Carrying a lower bound's operators from one molecule to another: 8 electrons in 6 orbitals of the molecule CH₅NOS (SMILES CSNO) with its C–S bond stretched to 2.60 Å

The molecule CH₅NOS (SMILES CSNO), with its C–S bond stretched from 1.82 to 2.60 Å. Bond lengths in Å: S–N 1.72. We keep 8 electrons in 6 atom-centred combinations of RHF/6-31G* orbitals, and freeze the other 34. They are 1 = sp(S→N), 2 = sp(N→S), 3 = sp(N), 4 = p(S), 5 = sp(C→S), 6 = p(S→C).

Let a_p and b_p remove an up and a down electron from orbital p, and E_pq = a_p†a_q + b_p†b_q. Then H = Σ h_pq E_pq + ½ Σ (pq|rs) (E_pq E_rs − δ_qr E_ps) is defined by these rounded integrals, with h_pq = h_qp and (pq|rs) = (qp|rs) = (rs|pq). Any others are set to zero. That can drop small repulsion integrals. With that and the rounding, this H is only a model of the active space. Energies are in millihartree.
h11 = −3094, h22 = −3628, h33 = −3267, h44 = −2767, h55 = −1888, h66 = −2830, h12 = −429, h13 = −61, h14 = −5, h15 = 4, h16 = −115, h23 = −242, h24 = −3, h25 = 21, h26 = −37, h34 = 30, h36 = −82, h45 = −4, h56 = −98
(11|11) = 564, (11|22) = 437, (11|33) = 327, (11|44) = 447, (11|55) = 219, (11|66) = 451, (22|22) = 894, (22|33) = 639, (22|44) = 321, (22|55) = 186, (22|66) = 316, (33|33) = 763, (33|44) = 261, (33|55) = 185, (33|66) = 265, (44|44) = 467, (44|55) = 218, (44|66) = 423, (55|55) = 619, (55|66) = 273, (66|66) = 501
(12|12) = 19, (13|13) = 6, (14|14) = 37, (16|16) = 37, (23|23) = 56, (24|24) = 3, (26|26) = 2, (36|36) = 2, (46|46) = 30, (56|56) = 7
(11|12) = 36, (11|13) = −16, (11|14) = 2, (11|16) = 9, (11|23) = 20, (11|24) = 2, (11|25) = −4, (11|26) = 2, (11|34) = −4, (11|36) = 6, (11|56) = −6, (22|12) = 25, (22|13) = 5, (22|14) = 4, (22|15) = −2, (22|16) = 15, (22|23) = 38, (22|24) = 3, (22|25) = −5, (22|26) = −3, (22|34) = −4, (22|35) = 5, (22|36) = 7, (22|56) = −3, (33|12) = −3, (33|13) = 25, (33|16) = 18, (33|23) = 29, (33|24) = −3, (33|25) = 2, (33|35) = 3, (33|46) = −2, (44|12) = 11, (44|13) = −13, (44|16) = 4, (44|23) = 15, (44|25) = −3, (44|34) = −2, (44|56) = −3, (55|13) = 3, (55|16) = 9, (55|23) = 11, (55|35) = 2, (55|36) = −3, (55|56) = −5, (66|12) = 9, (66|13) = −9, (66|16) = 15, (66|23) = 18, (66|25) = −2, (66|36) = −4, (66|56) = 3
(12|13) = −2, (12|16) = 4, (12|23) = 5, (12|34) = −2, (12|36) = 4, (13|14) = −2, (13|16) = 6, (13|23) = −2, (13|56) = 2, (14|23) = −2, (14|46) = 5, (15|16) = −2, (16|23) = 10, (16|56) = 2, (23|26) = 3, (23|35) = 2

E₀ is the lowest energy of this finite-basis H for 8 electrons with total spin 0. ⟨H⟩ is linear in the moments γ_pq = ⟨E_pq⟩ and Γ(pq|rs) = ⟨E_pq E_rs⟩ − δ_qr γ_ps, the spin-free one- and two-electron reduced density matrices (RDMs). As H is real, we can take the state to be real, with γ_pq = γ_qp and Γ(pq|rs) = Γ(rs|pq) = Γ(qp|sr). Minimizing ⟨H⟩ over all values of the moments that meet a chosen set of necessary conditions is a semidefinite program, and gives a lower bound (the variational 2-RDM method, or bootstrap).

Our operators are the excitations E_pq, the triplet excitations M_pq = √6 b_p†a_q, the singlet pairs S_pq = b_q a_p + b_p a_q, the triplet pairs T_pq = √6 a_q a_p, the hole pairs S† and T†, and c_p = √2 a_p and c†. The square roots only clear fractions. Averaging a state over all directions of its spin leaves γ and Γ unchanged, so we always do so, for trial states too. Then γ and Γ determine the averages of our operators' products. Normal ordering gives
⟨E_pq†E_rs⟩ = δ_pr γ_qs + Γ(qp|rs)
⟨S_pq†S_rs⟩ = Γ(pr|qs) + Γ(ps|qr)

The N-representability conditions that we impose are:
- Sum rules, two for the number of electrons and one for the total spin: Σ γ_pp = 8, Σ_r Γ(pq|rr) = 7γ_pq and Σ_r Γ(pr|rq) = −2γ_pq.
- Box bounds: 0 ≤ γ_pp ≤ 2, 0 ≤ Γ(pp|qq) ≤ 4, and any other γ is within ±1 and Γ within ±2.
- ⟨A†A⟩ ≥ 0 for each single operator A above.
- The square O†O has ⟨O†O⟩ ≥ 0 for every real combination O of the operators in a chosen basis, so that their moment matrix ⟨A†B⟩ is positive semidefinite. It has a block for each type of operator, and the constant 1 counts as type E. Complete blocks give the P (S, T), Q (S†, T†) and G (E, M) conditions.

This H is small enough to diagonalize, so we do that first. To make a trial state, we take the main kets of the exact lowest state, and optimize and round their amplitudes. This trial state, which we don't normalize, gives an upper bound. In its kets, pq creates the singlet pair a_p†b_q† + a_q†b_p†, and pp creates a_p†b_p†.
ψ = 100|12 33 44 56⟩ + 99|22 33 44 56⟩ + 74|22 33 44 66⟩ + 68|12 33 44 66⟩ + 66|11 33 44 56⟩ + 45|12 33 44 55⟩ + 42|11 33 44 66⟩ + 42|22 33 44 55⟩ + 32|11 33 44 55⟩ − 28|22 35 44 66⟩ − 20|12 35 44 66⟩ + 12|22 36 44 55⟩ − 9|11 35 44 66⟩ + 9|12 36 44 55⟩ − 7|25 33 44 66⟩ + 5|11 36 44 55⟩ − 5|15 33 44 66⟩ − 4|11 22 33 56⟩ − 4|11 22 44 56⟩ − 4|13 22 44 56⟩ + 4|16 25 33 44⟩ + 4|26 33 44 55⟩ − 3|11 22 33 66⟩ − 3|12 33 45 66⟩ − 3|13 22 44 55⟩ + 3|16 33 44 55⟩ − 3|22 33 45 66⟩ − 2|11 22 44 66⟩ − 2|11 33 45 66⟩ − |14 22 33 56⟩
Its energy is U ≈ −14607.300, and its correlation energy, counted from the determinant of its most occupied natural orbitals, is 56. The orbitals hold 0.82, 1.18, 1.96, 2.00, 0.91 and 1.14 electrons, each rounded separately. By the gap we mean U minus the lower bound, and by a gain or loss a rise or fall of the lower bound. We also solve with complete blocks beforehand, and use that bound and E₀ to judge our progress and decide when to stop.

We start from 36 operators, and add 12 by a quick search that, after each solve, takes the candidate with the highest estimated gain per operator. That gives this basis:
Complete blocks: S†, T†
Block E: E11, E55, E56, E65, E66
Block S: S12, S15, S22, S36, S55, S56, S66
The bound is then −14638.8.

At each step we look for single operators or small groups that would rule out the current minimizer, and shortlist them, mainly by cheap estimates that use ψ. We try each candidate by solving again, and keep the one that raises the bound most per operator. Those that we show or work through are picked afterwards: the winner, and a sample that favours large gains and violations. Choices are made before rounding, and ties or very near ties are broken arbitrarily. Gains, losses and computed bounds follow from the rounded gaps, so a very small gain or loss shows as zero. Moments, matrix entries, weights and other diagnostics are each rounded from unrounded values, so they can disagree in the last digits, or show as zero when small. Numbers are computed in floating point unless they are called proved. Proved bounds are rounded outwards, and the windows between them come from the printed numbers, as do percentages. By the minimizer we mean the optimal moments, taken near their analytic centre if they aren't unique.

In tables, O combines the new operators, and perhaps some already in the basis, so that its square has a negative average at the minimizer.

Steps 1 to 13, showing only what we keep:
step | gap | add | O | ⟨O†O⟩ | in ψ | gain
1 | 31.5 | E12 | E55 − 0.9 E11 − 0.6 E66 + 0.5 E12 − 0.4 E56 + 0.4 E65 | −0.17 | 0.043 | 3.4
2 | 28.14 | E31 | E31 + 0.3 E55 − 0.2 E66 | −0.055 | 0.071 | 1.76
3 | 26.38 | E21, E22 | E22 − 0.8 E21 − 0.8 E55 + 0.4 E56 | −0.14 | 0.10 | 9.44
4 | 16.94 | E63 | E21 − E22 + 0.9 E11 − 0.6 E12 + 0.4 E63 | −0.11 | 0.079 | 4.02
5 | 12.92 | S11 | S55 + 0.9 S11 − 0.5 S12 − 0.5 S56 | −0.55 | 0.027 | 1.87
6 | 11.05 | E36 | E36 + E55 − 0.6 E22 − 0.5 E11 − 0.4 E56 + 0.4 E65 | −0.050 | 0.022 | 1.14
7 | 9.91 | E23 | E31 + 0.73 E22 − 0.5 E21 − 0.44 E66 − 0.2 E23 + 0.2 E65 | −0.011 | 0.063 | 0.70
8 | 9.21 | E44 | E22 − 0.66 E21 + 0.5 E12 − 0.44 E11 − 0.33 E44 − 0.1 E63 | −0.0038 | 0.0061 | 0.62
9 | 8.59 | 1 | (no short one found with round coefficients and a sizeable violation) | – | – | 0.68
10 | 7.91 | S16 | S12 − S22 + 0.9 S16 − 0.7 S15 | −0.30 | 0.12 | 0.50
11 | 7.41 | S44 | S12 − 0.8 S11 − 0.5 S22 + 0.1 S16 − 0.1 S44 − 0.1 S66 | −0.016 | 0.042 | 0.33
12 | 7.08 | S26 | S16 − 0.7 S26 | −0.026 | 0.021 | 0.41
13 | 6.67 | S25 | S55 + 0.8 S25 − 0.7 S15 − 0.4 S56 | −0.042 | 0.032 | 0.36

With 14 operators added, the gap is 6.31. We stop here, and accept this gap against the 2.636 that complete blocks would leave. We try removing each operator in turn, and drop E63, which adds little. The gap is then 6.32.

The dual solution is a certificate: it writes ⟨H⟩ as the bound plus nonnegative terms, such as weighted squares. A term's slack is its value in ψ, so the slacks add up to the gap and show where the bound, or ψ, falls short. In a tight certificate, an operator's square can therefore have a large weight only if the operator nearly annihilates ψ. A certificate's split into squares isn't unique, so squares that we quote in different places can come from different splits.

The sum-of-squares certificate for the conditions that we chose, rounded to rational numbers and verified in exact arithmetic, proves E₀ ≥ −14613.63. These are some of its main squares:
weight | operator | slack
141 | E11 + 0.84 E21 − 0.7 E22 − 2.44 + … | 0.5
131 | E55 − 0.43 E22 + 0.4 E65 − 0.65 + … | 0.3
31 | S16 − 0.68 S26 − 0.27 S25 + 0.24 S15 + … | 0.9
23 | S12 − 0.85 S11 − 0.46 S22 − 0.15 S66 + … | 0.4
The operator E21 − 0.8 E22 takes an electron from the antibonding combination of sp(S→N) and sp(N→S), φ1 − 0.8φ2 (where φ_p is orbital p), which holds only 0.02 electrons. So its square averages to only 0.056 in ψ, against 1.4 for E21 alone.
To see why E55 and E22 go together, note that E55|22 33 44 56⟩ = 0.5 E22|22 33 44 56⟩. So this ket of ψ is annihilated by E55 − 0.5 E22. Its square averages to 0.46 in ψ, against 1.1 for E55 alone.
The operator S16 − 0.8 S26 takes an electron from the antibonding combination of sp(S→N) and sp(N→S), φ1 − 0.8φ2, which holds only 0.02 electrons. So its square averages to only 0.019 in ψ, against 0.43 for S16 alone.

With the trial state, we have proved −14613.63 ≤ E₀ ≤ −14607.29, a window of 6.34, or 11% of ψ's correlation energy. Our earlier diagonalization gave E₀ ≈ −14608.30, so the lower bound is off by 5.33 and the upper by 1.01.

The next molecule: Thiirane (C₂H₄S, SMILES C1CS1, with its heavy atoms numbered from the left), with its C2–H7 bond stretched from 1.08 to 1.85 Å. Bond lengths in Å: C2–H6 1.08. We keep 8 electrons in 6 atom-centred combinations of RHF/cc-pVDZ orbitals, and freeze the other 24. They are 1 = s(H6), 2 = sp(C2→H6), 3 = sp(C2→H7), 4 = s(S), 5 = s(H7), 6 = p(S). We choose molecules whose active orbitals, when localized, have the same pattern of σ and π bonds, if any. We number each one's orbitals to match the last as well as we can, by their integrals and mean-field density, and carry each operator over by those numbers. H now has these integrals:
h11 = −2226, h22 = −2824, h33 = −2674, h44 = −2904, h55 = −1934, h66 = −2537, h12 = −429, h13 = 4, h14 = −1, h15 = −20, h16 = 13, h23 = −51, h24 = 16, h25 = −25, h26 = −41, h34 = 13, h35 = −96, h36 = 55, h45 = 4, h46 = −5
(11|11) = 802, (11|22) = 510, (11|33) = 359, (11|44) = 184, (11|55) = 204, (11|66) = 203, (22|22) = 830, (22|33) = 595, (22|44) = 225, (22|55) = 267, (22|66) = 250, (33|33) = 670, (33|44) = 225, (33|55) = 338, (33|66) = 250, (44|44) = 563, (44|55) = 158, (44|66) = 464, (55|55) = 656, (55|66) = 171, (66|66) = 472
(12|12) = 15, (13|13) = 9, (23|23) = 59, (25|25) = 2, (26|26) = 2, (34|34) = 2, (35|35) = 9, (36|36) = 2, (46|46) = 91
(11|12) = 25, (11|13) = −35, (11|14) = −13, (11|15) = −10, (11|23) = −4, (11|24) = −3, (11|25) = 5, (11|26) = −8, (11|35) = −10, (11|36) = −2, (11|46) = 13, (22|12) = 8, (22|13) = −2, (22|14) = −7, (22|15) = −4, (22|24) = −4, (22|25) = 5, (22|26) = −15, (22|34) = 2, (22|35) = −29, (22|36) = 3, (22|45) = −2, (22|46) = 7, (22|56) = −2, (33|12) = −15, (33|13) = 23, (33|14) = −5, (33|23) = 25, (33|26) = −3, (33|34) = −3, (33|35) = −14, (33|36) = 8, (33|45) = −2, (33|46) = −3, (33|56) = −3, (44|13) = 2, (44|14) = 5, (44|23) = −12, (44|25) = 2, (44|34) = −2, (44|35) = −2, (44|36) = 3, (44|45) = 2, (55|12) = −3, (55|13) = 13, (55|23) = 20, (55|25) = −6, (55|26) = 2, (55|34) = −2, (55|35) = −4, (55|36) = 4, (55|45) = −5, (55|46) = −11, (55|56) = −6, (66|13) = 3, (66|14) = 2, (66|23) = −17, (66|24) = −2, (66|25) = 2, (66|26) = 3, (66|34) = −2, (66|35) = −3, (66|36) = −2
(12|13) = −5, (12|46) = 2, (13|46) = −3, (16|46) = 2, (23|25) = −8, (23|35) = 3, (23|36) = 3, (23|46) = −2, (24|46) = −2, (26|46) = −2, (34|46) = 4, (35|46) = −2, (36|46) = −2

As before, we first diagonalize H, solve with complete blocks, and make a trial state:
ψ = 50|12 35 44 66⟩ + 49|22 35 44 66⟩ + 35|11 35 44 66⟩ + 32|22 44 55 66⟩ + 30|12 33 44 66⟩ + 29|12 44 55 66⟩ + 28|22 33 44 66⟩ + 23|11 33 44 66⟩ + 18|11 44 55 66⟩ + 10|12 33 44 56⟩ + 9|22 33 44 56⟩ + 7|11 33 44 56⟩ − 7|12 36 44 55⟩ − 7|22 36 44 55⟩ − 5|11 36 44 55⟩ − 5|15 22 44 66⟩ − 5|16 22 35 44⟩ + 3|11 25 44 66⟩ + 3|11 26 35 44⟩ − 3|16 22 33 44⟩ − 3|16 22 44 55⟩ + 2|11 26 33 44⟩ + 2|11 26 44 55⟩ − 2|13 22 44 66⟩ + 2|15 23 44 66⟩ − 2|15 33 44 66⟩ − 2|33 44 55 66⟩ − |11 24 35 66⟩ − |13 22 44 56⟩ + |14 22 35 66⟩
Its energy is U ≈ −13183.857, and its correlation energy, counted from the determinant of its most occupied natural orbitals, is 55. The orbitals hold 0.86, 1.15, 1.03, 2.00, 1.01 and 1.95 electrons.

With the same 61 operators, the bound is −13232.1 and the gap is 48.2. This is what removing some of them would lose, for the last H and for this one:
operator | loss before | loss now
E12 | 6.21 | 4.3
E31 | 0.44 | 1.1
E36 | 1.03 | 0.4
S11 | 2.87 | 0.8
S56 | 1.52 | 2.5
S12† | 22.38 | 30.0
S13† | 23.62 | 108.9
S33† | 138.4 | 250.1
S34† | 25.0 | 137.4
T25† | 1.41 | 6.1

If a square averages to −v at the minimizer, forcing it up to zero should raise the bound by about kv²/2, where k is its stiffness. A new operator often gains more than that, since it allows other squares too. One extra solve gives the stiffness of every square: 1/k = gᵀ(∇²Φ)⁻¹g, where g is the gradient of that average with respect to the independent moments, and Φ = −μ Σ log det is the interior-point solver's barrier, summed over the blocks and scalar inequalities, at the central path's point with μ = gap/200.

Step 1. The gap is 48.2. We try 31 candidates, and show 10.
Terms with most slack, taking at most one from each block: the square of S23† − 0.76 S13† − 0.73 S15† + 0.43 S25† + … with weight 37 has 14; the square of E22 − 0.83 E55 + 0.5 E44 − 1.99 + … with weight 77 has 10.
(a) The minimizer has Γ(55|55) = 0.13 (0.28 in ψ) and Γ(35|55) = 0.54 (0.44 in ψ; coefficient −8 in ⟨H⟩, counting every term with this moment). For A = E55, B = E53 and C = E44,
⟨A†A⟩ = γ55 + Γ(55|55) = 1.13
⟨A†B⟩ = γ35 + Γ(35|55) = 1.39, ⟨B†B⟩ = γ33 + Γ(35|53) = 1.75
⟨A†C⟩ = Γ(44|55) = 1.99, ⟨B†C⟩ = Γ(35|44) = 1.71, ⟨C†C⟩ = γ44 + Γ(44|44) = 4.00
So O = A − 0.5B − 0.3C has ⟨O†O⟩ = −0.14, against 0.076 in ψ.
Adding E53 would give the enlarged matrix the lowest eigenvalue −0.17, whose eigenvector's square has stiffness 1800, which suggests a gain of 26. It gains 20.3.
(b) The minimizer has Γ(22|33) = 1.012 (1.16 in ψ), Γ(22|35) = 1.046 (0.99 in ψ; coefficient −58 in ⟨H⟩), Γ(22|55) = 1.197, Γ(23|32) = −0.643, Γ(23|52) = −0.525, Γ(25|35) = −0.013, Γ(25|52) = −0.535, Γ(25|55) = 0.040 and Γ(55|55) = 0.13. For O = S23 − 0.8 S25 + 0.3 S55,
⟨O†O⟩ = [Γ(22|33) + Γ(23|32)] + 0.64[Γ(22|55) + Γ(25|52)] + 0.18Γ(55|55) − 1.6[Γ(22|35) + Γ(23|52)] + 1.2Γ(25|35) − 0.96Γ(25|55) = 0.369 + 0.424 + 0.023 − 0.834 − 0.016 − 0.038 = −0.072, against 0.19 in ψ.
Adding S23 would give eigenvalue −0.14 and stiffness 340, so we expect 3.3. It gains 5.0.
(c) The minimizer has Γ(35|55) = 0.54 (0.44 in ψ; coefficient −8 in ⟨H⟩), Γ(33|55) = 0.79 and Γ(35|53) = 0.73. For O = S55 − 0.6 S35,
⟨O†O⟩ = 2Γ(55|55) + 0.36[Γ(33|55) + Γ(35|53)] − 2.4Γ(35|55) = 0.26 + 0.55 − 1.30 = −0.49, against 0.028 in ψ.
Adding S35 would give eigenvalue −0.77 and stiffness 40, so we expect 12. It gains 31.8.
Gains from other candidates: E15 → 1.8; E32 → 18.1; E35 → 5.8; E52 → 4.6; E63 → 2.3; M35 and M55 → 11.0; S33 → 8.1.
We keep S35, which takes a singlet pair from sp(C2→H7) and s(H7). Note that S55|12 44 55 66⟩ = S35|12 35 44 66⟩. These kets have amplitudes 29 and 50 in ψ, so they cancel in S55 − 0.58 S35. Its square averages to 0.029 in ψ, against 0.56 for S55 alone. The new certificate has S35 in the square of S55 − 0.59 S35 − 0.19 S56 + 0.024 S36 + …, with weight 79, and its cross terms with S35 supply −2.2 of the coefficient −6 of Γ(33|56) in ⟨H⟩.

Step 2. The gap is 16.37. We try 29 candidates, and show 8.
Terms with most slack: the square of S33† + 0.6 S22† + 0.43 S23† + 0.31 S35† + … with weight 32 has 6.2; the square of E11 + 0.57 E21 − 0.48 E12 − 1.92 + … with weight 297 has 1.5.
(a) The minimizer has Γ(13|23) = 0.19 (0.00 in ψ; coefficient 0 in ⟨H⟩), Γ(23|23) = −0.15 (0.00 in ψ; coefficient 59 in ⟨H⟩), γ11 = 0.87, γ12 = 0.96, γ22 = 1.15, γ33 = 1.02, Γ(13|31) = −0.39, Γ(13|32) = −0.48 and Γ(23|32) = −0.63. For O = E31 − 0.9 E32 − 0.7 E23,
⟨O†O⟩ = [γ11 + Γ(13|31)] + 0.81[γ22 + Γ(23|32)] + 0.49[γ33 + Γ(23|32)] − 1.8[γ12 + Γ(13|32)] − 1.4Γ(13|23) + 1.26Γ(23|23) = 0.48 + 0.42 + 0.19 − 0.86 − 0.27 − 0.19 = −0.23, against 0.24 in ψ.
Adding E32 would give eigenvalue −0.15 and stiffness 260, so we expect 2.9. It gains 5.28.
(b) The minimizer has Γ(13|13) = −0.20 (0.00 in ψ; coefficient 9 in ⟨H⟩) and Γ(13|23) = 0.19 (0.00 in ψ; coefficient 0 in ⟨H⟩). For A = S33, B = S11, C = S12 and D = S35,
⟨A†A⟩ = 2Γ(33|33) = 0.59
⟨A†B⟩ = 2Γ(13|13) = −0.40, ⟨B†B⟩ = 2Γ(11|11) = 0.57
⟨A†C⟩ = 2Γ(13|23) = 0.38, ⟨B†C⟩ = 2Γ(11|12) = 0.80, ⟨C†C⟩ = Γ(11|22) + Γ(12|21) = 1.16
⟨A†D⟩ = 2Γ(33|35) = 0.96, ⟨B†D⟩ = 2Γ(13|15) = 0.06, ⟨C†D⟩ = Γ(13|25) + Γ(15|23) = −0.01, ⟨D†D⟩ = Γ(33|55) + Γ(35|53) = 1.47
So O = A + 0.9B − 0.7C − 0.5D has ⟨O†O⟩ = −1.3, against 0.11 in ψ.
Adding S33 would give eigenvalue −0.61 and stiffness 48, so we expect 8.9. It gains 7.68.
Gains from other candidates: E13, E15 and E32 → 6.59; E15 → 0.25; E52 → 0.62; E53 → 0.30; M12, M33 and M53 → 1.81; M33 and M53 → 1.59.
We keep S33, which takes a singlet pair from sp(C2→H7). Note that S33|12 33 44 66⟩ = S35|12 35 44 66⟩. These kets have amplitudes 30 and 50 in ψ, so they cancel in S33 − 0.6 S35. Its square averages to 0.080 in ψ, against 0.63 for S33 alone. The new certificate has S33 in the square of S33 − 0.84 S12 − 0.79 S35 − 0.69 S15 + …, with weight 7.1, and its cross terms with S33 supply −22 of the coefficient −28 of Γ(33|35) in ⟨H⟩.

Step 3. The gap is 8.69. We try 30 candidates, and show 8.
Slack in each block or other part of the certificate, leaving out any that rounds to zero: E 1.1, S 1.3, S† 4.3, T† 2.0.
Terms with most slack: the square of S15† + 0.89 S25† − 0.49 S23† − 0.38 S16† + … with weight 46 has 1.6; the square of E11 + 0.65 E21 − 0.49 E12 − 1.7 + … with weight 253 has 1.1; the square of T35† − 0.46 T34† − 0.42 T15† + 0.42 T16† + … with weight 29 has 0.8.
(a) The minimizer has Γ(23|32) = −0.65 (−0.60 in ψ; coefficient 59 in ⟨H⟩) and Γ(12|23) = 0.064 (0.038 in ψ; coefficient 0 in ⟨H⟩). For A = E31, B = E32, C = E11 and D = E12,
⟨A†A⟩ = γ11 + Γ(13|31) = 0.4609
⟨A†B⟩ = γ12 + Γ(13|32) = 0.4708, ⟨B†B⟩ = γ22 + Γ(23|32) = 0.5018
⟨A†C⟩ = Γ(11|13) = 0.0125, ⟨B†C⟩ = Γ(11|23) = 0.0415, ⟨C†C⟩ = γ11 + Γ(11|11) = 1.141
⟨A†D⟩ = Γ(12|13) = −0.0240, ⟨B†D⟩ = Γ(12|23) = 0.0636, ⟨C†D⟩ = γ12 + Γ(11|12) = 1.360, ⟨D†D⟩ = γ22 + Γ(12|21) = 1.715
So O = A − 0.9B − 0.6C + 0.51D has ⟨O†O⟩ = −0.0086, against 0.046 in ψ.
Adding E32 would give eigenvalue −0.023 and stiffness 1600, so we expect 0.42. It gains 0.94.
(b) The minimizer has Γ(23|32) = −0.646 (−0.60 in ψ; coefficient 59 in ⟨H⟩), Γ(13|33) = −0.023 (0.006 in ψ; coefficient 46 in ⟨H⟩), Γ(23|33) = 0.037 (0.008 in ψ; coefficient 50 in ⟨H⟩), Γ(11|33) = 0.922, Γ(12|33) = 1.009, Γ(13|31) = −0.404, Γ(13|32) = −0.490, Γ(22|33) = 1.144 and Γ(33|33) = 0.32. For O = S13 − S23 + 0.2 S33,
⟨O†O⟩ = [Γ(11|33) + Γ(13|31)] + [Γ(22|33) + Γ(23|32)] + 0.08Γ(33|33) − 2[Γ(12|33) + Γ(13|32)] + 0.8Γ(13|33) − 0.8Γ(23|33) = 0.518 + 0.498 + 0.026 − 1.038 − 0.018 − 0.030 = −0.044, against 0.048 in ψ.
Adding S13 and S23 would give eigenvalue −0.088 and stiffness 210, so we expect 0.81. They gain 1.86, and separately they gain 0.48 and 0.47.
Gains from other candidates: E32 and E35 → 1.84; E32, E35 and E52 → 2.09; E35 → 0.90; E63 → 0.15; M35, M55 and M65 → 0.48; S13 → 0.48.
We keep E32, which moves an electron from sp(C2→H6) to sp(C2→H7). The operator E32 − 1.2 E31 takes an electron from the antibonding combination of sp(C2→H6) and s(H6), φ2 − 1.2φ1, which holds only 0.03 electrons. So its square averages to only 0.037 in ψ, against 0.55 for E32 alone. The new certificate has E32 in the square of E11 + 0.51 E21 − 0.42 E31 + 0.39 E32 + 0.24 E55 − 2.5 + …, with weight 58, and its cross terms with E32 supply 11 of the coefficient 40 of Γ(23|55) in ⟨H⟩.

Step 4. The gap is 7.75. We try 30 candidates.
The off-diagonal moments that lower the minimizer's energy most, relative to ψ, are Γ(22|35) = 1.05 (0.99 in ψ; coefficient −58 in ⟨H⟩), Γ(23|32) = −0.65 (−0.60 in ψ; coefficient 59 in ⟨H⟩), γ23 = 0.043 (0.033 in ψ; coefficient −102 in ⟨H⟩) and Γ(23|23) = −0.015 (−0.004 in ψ; coefficient 59 in ⟨H⟩).
As a check, we then solve for each operator not yet in block E, with these gains: E13 → 0.10; E14 → 0.03; E15 → 0.02; E16 → 0.03; E24 → 0.02; E25 → 0.03; E26 → 0.03; E33 → 0.00; E34 → 0.02; E35 → 0.90; E41 → 0.01; E42 → 0.01; E43 → 0.03; E45 → 0.02; E46 → 0.01; E51 → 0.22; E52 → 0.36; E53 → 0.26; E54 → 0.02; E61 → 0.17; E62 → 0.06; E63 → 0.17; E64 → 0.01.
And for each not yet in block S: S13 → 0.15; S14 → 0.02; S23 → 0.12; S24 → 0.01; S34 → 0.02; S45 → 0.02; S46 → 0.01.
The best of these is also the best of our candidates. We keep E35, which moves an electron from s(H7) to sp(C2→H7).

Step 5. The gap is 6.85. We try 30 candidates, and show 8.
add | lowest eigenvector of the enlarged matrix | eigenvalue −v | eigenvector's square in ψ | k | kv²/2 | gain
E33, E53 | 0.5 E33 − 0.5 E55 + 0.4 E11 + 0.3 E53 + … | −0.028 | 0.0028 | 1300 | 0.51 | 1.39
E41 | 0.8 E41 + 0.4 E31 − 0.4 E32 − 0.2 E22 + … | −0.0016 | 0.0036 | 1900 | <0.01 | 0.02
E45 | 0.8 E45 − 0.4 E22 + 0.3 E21 + 0.3 E11 + … | −0.0011 | 0.0016 | 4300 | <0.01 | 0.02
E52 | 0.8 E32 − 0.5 E31 + 0.3 E52 + 0.2 E22 + … | −0.015 | 0.011 | 1300 | 0.15 | 0.25
E53 | 0.6 E55 − 0.5 E11 − 0.3 E21 − 0.3 E53 + … | −0.018 | 0.0031 | 1500 | 0.24 | 1.39
E61 | 0.6 E61 − 0.4 E31 + 0.4 E11 + 0.3 E32 + … | −0.0027 | 0.0040 | 9200 | 0.03 | 0.11
M35, M55, M65 | 0.8 M35 − 0.5 M65 + 0.4 M55 | −0.035 | 0.0074 | 980 | 0.60 | 0.47
S13, S23 | 0.6 S23 − 0.6 S13 + 0.3 S55 − 0.3 S12 + … | −0.031 | 0.010 | 1600 | 0.77 | 0.66
We keep E53, which moves an electron from sp(C2→H7) to s(H7). The operator E53 − E55 takes an electron from the antibonding combination of sp(C2→H7) and s(H7), φ3 − φ5, which holds only 0.16 electrons. So its square averages to only 0.37 in ψ, against 1.7 for E53 alone. The new certificate has E53 in the square of E55 + 0.34 E35 − 0.3 E53 + 0.12 E22 − 2.16 + …, with weight 286, and its cross terms with E53 supply −20 of the coefficient −58 of Γ(22|35) in ⟨H⟩.

With 5 operators added, the gap is 5.46. We stop here, and accept this gap against the 2.611 that complete blocks would leave. We try removing each operator in turn, and drop E44, S16, S26, S36, S44 and S66, which add little. The gap is then 5.83.

The sum-of-squares certificate for the conditions that we chose, rounded to rational numbers and verified in exact arithmetic, proves E₀ ≥ −13189.70. These are some of its main squares:
weight | operator | slack
300 | E11 + 0.6 E21 − 0.42 E12 − 1.67 + … | 0.5
233 | E55 + 0.35 E35 − 0.31 E53 − 1.79 + … | 0.2
32 | S12 − 0.75 S11 − 0.49 S22 + 0.19 S15 + … | 0.2
31 | S55 − 0.72 S35 + 0.2 S33 + 0.12 S22 + … | 0.2

With the trial state, we have proved −13189.70 ≤ E₀ ≤ −13183.85, a window of 5.85, or 11% of ψ's correlation energy. Our earlier diagonalization gave E₀ ≈ −13185.32, so the lower bound is off by 4.38 and the upper by 1.47.

Here is a summary, with the gap that each H has if we give it the final basis, or complete blocks:
molecule | gap at first | added | dropped | kept | gap then | with the final basis | with complete blocks
1 | 31.5 | 14 | 1 | 61 | 6.32 | 14.14 | 2.636
2 | 48.2 | 5 | 6 | 60 | 5.83 | 5.83 | 2.611